Quantum free energy of scalar vibrations on a three-dimensional net with coordination 4 and 6 at T = 1/2

The infinite net has sites A, B and C in each cell (r₁,r₂,r₃). The bonds are A–A(0,0,1), A–B, A–B(0,−1,0), A–C, A–C(0,0,−1), B–C(−1,0,0), B–C(−1,1,−1), C–C(0,0,1) and their translates, where a bare letter means cell 0. Each site has one displacement u, with mass 2 on A, C and 1 on B. Bonds have energy ½κ(u − u′)², with κ = 1 on every bond. With ħ and Boltzmann's constant 1, bound W, the excess of the quantum over the classical free energy per mode.

Bounds are rounded outwards (lower ones down, upper ones up), and the gaps between them come from the printed numbers.

W is the mean of g = T ln(sinh y/y), y = √x, over the eigenvalues x = ω² of D, the matrix of force constants with each row divided by the mass of its site. As a sum of T ln(1 + x/ν²) over Matsubara frequencies ν, g(x) has derivatives of alternating sign. The absolute entries of D map the site weights (1, 2, 1) to (7, 12, 7), at most 7 times as much, so x ≤ 7.

Each of the two sites A and C has four springs to mass 2 and two springs to mass 1, so Dᵢᵢ = 3 and (D²)ᵢᵢ = 3² + 4×1/4 + 2×1/2 = 11.
Site B has four springs to mass 2, so Dᵢᵢ = 4 and (D²)ᵢᵢ = 4² + 4×1/2 = 18.

For k = 0, 1, …, the moments mₖ = ⟨xᵏ⟩ begin 1, 10/3, 40/3, 353/6, 551/2, 16085/12, 321187/48, 3264623/96. The means of (7 − x)xᵏ begin 11/3, 10, 69/2, 409/3, 7057/12, 129193/48.

A Gauss, Radau or Lobatto rule replaces the spectrum by a few weighted nodes with the same moments up to order K, fixing none, one or both ends of x's range as nodes. The others are the roots of a polynomial that is orthogonal under the weight which vanishes at those ends. The rule integrates a Hermite interpolant of g, whose remainder has one sign, so rules with a node at 0 give lower bounds and the others upper bounds.
K = 1: Lobatto gives (11/21) g(0) + (10/21) g(7), so W ≥ 0.232.
   Gauss gives g(10/3), so W ≤ 0.253.
K = 2: Radau gives (1/6) g(0) + (5/6) g(4), so W ≥ 0.24800.
   Radau gives (121/141) g(30/11) + (20/141) g(7) ≈ 0.179860 + 0.069121, so W ≤ 0.24899.
K = 3: Lobatto gives (53/483) g(0) + 0.8164932 g(69/20) + (110/1491) g(7) ≈ 0 + 0.2124606 + 0.0359511, so W ≥ 0.248411.
   Gauss, from the roots of 40x² − 259x + 330, gives 0.467923 g(1.74371) + 0.5320773 g(4.731289) ≈ 0.0644288 + 0.1840774, so W ≤ 0.248507.
K = 4: Radau, from the roots of 660x² − 4820x + 7631, gives 0.04774 g(0) + 0.530166 g(2.32056) + 0.422090 g(4.98247) ≈ 0 + 0.0955901 + 0.1528926, so W ≥ 0.248482.
   Radau, from the roots of 954x² − 5576x + 6231, gives 0.3795717 g(1.504983) + 0.594302 g(4.33988) + 0.0261264 g(7) ≈ 0.0454212 + 0.1903368 + 0.0127314, so W ≤ 0.248490.

Gaps are relative to the last row's midpoint, W ≈ 0.248.
K | W ≥ | W ≤ | gap/W
5 | 0.24848490 | 0.24848560 | 0.00028%
6 | 0.248485428 | 0.248485481 | 2.1×10⁻⁵%
These rules and 16 exact moments took 0.1 s. The Wigner–Kirkwood series begins 5/18 − 1/27 + 353/34020 − 551/151200 ≈ 0.2475. At K = 6, knowing only x ≤ 14 gives W ≤ 0.248485515, and having no ceiling W ≤ 0.248485600, which multiply the gap by 1.6 and 3.2.

Doubling the mass of every B changes the moments to 1, 8/3, 26/3, 187/6, 355/3, …, and K = 6 then gives 0.202451347 ≤ W′ ≤ 0.202451369. The reduced isotopic partition-function ratio r per B has ln r = 3(W − W′)/T, so 0.27620435 ≤ ln r ≤ 0.27620481, where Bigeleisen and Mayer's first-order formula gives 0.333.